A one-dimensional mixture of three Bose gases and one Fermi gas with contact repulsion

Spinless particles fill an infinite line, with ħ = 1, total density 1 and pair potentials λc δ(x − x′). We bound the ground-state energy per particle, E, at λ = 0.02, 0.1, 0.5 and 5.

Species | Density | Mass | c with A | c with B | c with C | c with D
A (boson) | 0.3 | 1 | 5 | 2 | 1 | 0
B (boson) | 0.3 | 2 | 2 | 4 | 1 | 4
C (boson) | 0.2 | 2 | 1 | 1 | 4 | 4
D (fermion) | 0.2 | 1.25 | 0 | 4 | 4 | –

Bounds on E and e(γ) are rounded outwards (lower ones down, upper ones up). Gaps come from the printed numbers.

A Lieb–Liniger gas of density n, inverse mass μ and coupling g has the energy density μn³e(γ)/2, with γ = g/(μn). Here e rises from γ at weak coupling to π²/3, and is enclosed from its integral equation, at the unrounded γ. The lowest state of any symmetry is bosonic, so this is a lower bound for any set of species that share μ and g. Split H into such pieces, where the μ's of those that hold a species add to at most its 1/mass, and the g's of those that hold a pair to at most its λc. The pieces' energies add to a lower bound. Like fermions never meet, so their coupling counts as ∞.

λ | Piece | n | μ | g | γ | e(γ) ≥ | Energy
0.02 | BCD | 0.7 | 0.045 | 0.02 | 0.635 | 0.4459 | 0.00344
0.02 | AB | 0.6 | 0.425 | 0.04 | 0.157 | 0.1320 | 0.00606
0.02 | AC | 0.5 | 0.27 | 0.02 | 0.148 | 0.1253 | 0.00211
0.02 | BD | 0.5 | 0.0298 | 0.02 | 1.34 | 0.7961 | 0.00148
0.02 | CD | 0.4 | 0.043 | 0.04 | 2.33 | 1.158 | 0.00159
0.02 | A | 0.3 | 0.305 | 0.04 | 0.437 | 0.3267 | 0.00135
0.02 | D | 0.2 | 0.6822 | ∞ | ∞ | 3.289 | 0.00898
So E ≥ 0.0250. Unused coupling: BD 0.04, CD 0.02.
0.1 | BCD | 0.7 | 0.11 | 0.1 | 1.30 | 0.7772 | 0.01466
0.1 | AB | 0.6 | 0.3 | 0.2 | 1.11 | 0.6923 | 0.02243
0.1 | AC | 0.5 | 0.22 | 0.1 | 0.909 | 0.5938 | 0.00816
0.1 | BD | 0.5 | 0.081 | 0.1 | 2.47 | 1.202 | 0.00609
0.1 | CD | 0.4 | 0.164 | 0.2 | 3.05 | 1.364 | 0.00716
0.1 | A | 0.3 | 0.48 | 0.2 | 1.39 | 0.8161 | 0.00529
0.1 | D | 0.2 | 0.445 | ∞ | ∞ | 3.289 | 0.00585
So E ≥ 0.0696. Unused coupling: BD 0.2, CD 0.1.
0.5 | ABC | 0.8 | 0.19 | 0.5 | 3.29 | 1.425 | 0.0693
0.5 | AB | 0.6 | 0.14 | 0.5 | 5.95 | 1.912 | 0.0289
0.5 | BD | 0.5 | 0.166 | 1 | 12.0 | 2.437 | 0.0253
0.5 | CD | 0.4 | 0.309 | 1.5 | 12.1 | 2.442 | 0.0241
0.5 | A | 0.3 | 0.67 | 1.5 | 7.46 | 2.092 | 0.0189
0.5 | D | 0.2 | 0.325 | ∞ | ∞ | 3.289 | 0.0043
So E ≥ 0.170. Unused coupling: BD 1, CD 0.5.
5 | ABC | 0.8 | 0.5 | 5 | 12.5 | 2.461 | 0.3150
5 | A | 0.3 | 0.5 | 20 | 133 | 3.193 | 0.0216
5 | D | 0.2 | 0.8 | ∞ | ∞ | 3.289 | 0.0105
So E ≥ 0.347. Unused coupling: AB 5, BB 15, BD 20, CC 15, CD 20.

From above, a group of species shares one Lieb–Liniger wavefunction, with μ averaged over its particles and g over its pairs. Groups that overlap are independent, and add the mean field λc n n′ for each two of their species. Separate domains divide the line; n is then the density inside one, and its energy is weighted by its share.

λ | Group | Domain (share) | n | μ | g | γ | e(γ) ≤ | Energy
0.02 | A | 1 (1) | 0.3 | 1 | 0.1 | 0.333 | 0.2589 | 0.00350
0.02 | B | 1 (1) | 0.3 | 0.5 | 0.08 | 0.533 | 0.3863 | 0.00261
0.02 | C | 1 (1) | 0.2 | 0.5 | 0.08 | 0.800 | 0.5372 | 0.00107
0.02 | D | 1 (1) | 0.2 | 0.8 | ∞ | ∞ | 3.290 | 0.01053
Mean field adds 0.01400, so E ≤ 0.0318.
0.1 | A | 1 (1) | 0.3 | 1 | 0.5 | 1.67 | 0.9284 | 0.01253
0.1 | B | 1 (1) | 0.3 | 0.5 | 0.4 | 2.67 | 1.261 | 0.00851
0.1 | C | 1 (1) | 0.2 | 0.5 | 0.4 | 4.00 | 1.585 | 0.00317
0.1 | D | 1 (1) | 0.2 | 0.8 | ∞ | ∞ | 3.290 | 0.01053
Mean field adds 0.07000, so E ≤ 0.1048.
0.5 | A | 1 (0.52) | 15/26 | 1 | 2.5 | 4.33 | 1.651 | 0.0824
0.5 | D | 1 (0.52) | 5/13 | 0.8 | ∞ | ∞ | 3.290 | 0.0389
0.5 | B | 2 (0.48) | 0.625 | 0.5 | 2 | 6.40 | 1.972 | 0.0578
0.5 | C | 2 (0.48) | 5/12 | 0.5 | 2 | 9.60 | 2.282 | 0.0198
Mean field adds 0.0625, so E ≤ 0.262.
5 | A | 1 (0.45) | 2/3 | 1 | 25 | 37.5 | 2.967 | 0.1978
5 | D | 1 (0.45) | 4/9 | 0.8 | ∞ | ∞ | 3.290 | 0.0520
5 | BC | 2 (0.55) | 10/11 | 0.5 | 12.8 | 28.2 | 2.871 | 0.2966
So E ≤ 0.547.

Method | λ = 0.02 | λ = 0.1 | λ = 0.5 | λ = 5
E ≥, pieces of one species (0.04 s per λ) | 0.0177 | 0.0347 | 0.062 | 0.080
E ≥, pieces of up to two species (0.1 s) | 0.0240 | 0.0646 | 0.151 | 0.253
E ≥, pieces of up to three species (0.1 s) | 0.0250 | 0.0696 | 0.170 | 0.347
E ≥, pieces of up to four species (0.1 s) | 0.0250 | 0.0696 | 0.170 | 0.347
E ≤, all independent | 0.0318 | 0.1048 | 0.413 | 3.581
E ≤, one group | 1.1680 | 1.1680 | 1.168 | 1.168
E ≤, all apart | 0.0900 | 0.2362 | 0.572 | 1.029
E ≤, best grouping | 0.0318 | 0.1048 | 0.262 | 0.547
best gap/upper bound | 21% | 34% | 35% | 37%